Sum-rule bounds on the polarizability of thioformaldehyde

Thioformaldehyde, H₂CS, is planar (yz), with C–S in that order along the twofold axis z. It has C–H = 1.10 Å, C–S = 1.61 Å and ∠HCS = 123°. Ĥ is the Coulomb Hamiltonian of 10 electrons (14 more are frozen) in 10 orbitals: 6a₁² 2b₂² 7a₁² 2b₁² 3b₂² of Hartree–Fock (RHF) in aug-cc-pVDZ, and the 5 virtual combinations spanning their coupled response to an electric field along y. Its rounded integrals define a finite-basis problem, not the continuum one. Energies are in Eh, with totals counted from E(RHF) = −436.534 Eh. The Fock levels are 6a₁ −0.814 (38% on C), 2b₂ −0.637 (53% on C), 7a₁ −0.544 (64% on S), 2b₁ −0.420 (60% on S), 3b₂ −0.352 (91% on S), v₁ 0.208, v₂ 0.258, v₃ 0.273, v₄ 0.336 and v₅ 0.478. Percentages are uncertified weights of orbitals on sets of like atoms and, below, of vectors in excitations i → a of the RHF determinant (only the largest are listed).

ψ is the lowest of 5048 ¹A₁ states (in C₂v). An excited state n, at ω above it, has strength s = |⟨n|Y|ψ⟩|², where Y sums the electrons' coordinates. Bound α_yy = 2Σs/ω in atomic units, from the sums m_k = Σsωᵏ, which are expectation values in ψ, and a sharp floor under ω. Bounds are rounded outwards. Widths are taken from the printed bounds; other table entries, intermediate steps and diagnostics use unrounded values.

Y takes ψ into 4948 excited ¹B₂ states, as 24% 3b₂ → v₃, 19% 2b₁ → v₄ and 19% 2b₂ → v₁. The lowest (95% 3b₂ → v₁) has ω ≥ Δ = 0.322. Both ψ and Δ come from an untimed diagonalization, and are then verified. The sums are m₀ = 7.53467, m₁ = 4.05533, m₂ = 2.28091 and m₃ = 1.34747. Putting every ω at Δ gives Unsöld's α_yy ≤ 2m₀/Δ = 15.069/0.322 ≈ 46.8. The mean is a₁ = m₁/m₀ = 0.53822, so by convexity α_yy ≥ 15.069/0.53822 ≈ 27.9. With the variance b₁² = m₂/m₀ − a₁² ≈ 0.01304, the worst case is a 2×2 matrix with elements a₁, b₁ and a* that has one level at Δ. That needs a* = 0.322 + 0.01304/(0.53822 − 0.322) ≈ 0.3823, so α_yy ≤ 15.069/(0.53822 − 0.01304/0.3823) ≈ 29.9. From m₃ the true element is a₂ ≈ 0.6816, and 15.069/(0.53822 − 0.01304/0.6816) ≈ 29.02 is a lower bound again. In general the sums through m_2k fix k Lanczos steps, and α_yy = 2m₀/(a₁ − b₁²/(a₂ − b₂²/…)). As the derivatives of 1/ω alternate in sign, this is too low when cut off after a_k (Gauss), and too high when closed by the a* that puts a pole at Δ (Radau):
k | a_k | b_k | a* | α_yy ≥ | ≤ | width/middle
1 | 0.5382 | 0.1142 | 0.3823 | 27.9 | 29.9 | 6.9%
2 | 0.6816 | 0.4487 | 0.9944 | 29.02 | 29.49 | 1.6%
3 | 1.391 | 0.5017 | 0.9560 | 29.320 | 29.415 | 0.32%
4 | 1.833 | 0.7544 | 0.9710 | 29.363 | 29.388 | 0.085%
5 | 1.987 | 1.026 | 1.357 | 29.3722 | 29.3806 | 0.029%

The 5 steps take 140 ms. At k = 2, Gauss puts the rounded strengths 5.771 at 0.475 and 1.764 at 0.745, and Radau 1.219 at 0.322, 6.261 at 0.573 and 0.055 at 1.319. The uncertified spectrum's main lines are 0.639 at 0.323 (95% 3b₂ → v₁), 1.31 at 0.405 (92% 3b₂ → v₃) and 4.78 at 0.592 (48% 2b₂ → v₁). Radau's pole at Δ gives 26% of its bound, and the real level 13% of α_yy. The upper side has 24% of the unrounded slack. The oscillator strengths sum to 2m₁ = 8.11, against 10 active electrons.

For comparison, coupled Hartree–Fock with all electrons and all of aug-cc-pVDZ gives α_yy = 28.9 (uncertified). At a frequency ν < 0.322, 2/ω becomes 1/(ω − ν) + 1/(ω + ν). At k = 5, the ν² coefficient of α_yy lies in [131.9, 133.0], and α_yy(ν) in:
ν | k = 1 | k = 2 | k = 5
0.097 | [28.9, 31.5] | [30.16, 30.89] | [30.683, 30.706]
0.19 | [31.9, 37.6] | [33.9, 36.3] | [35.41, 35.59]
0.29 | [39.4, 79.8] | [44.3, 69.6] | [53.6, 60.9]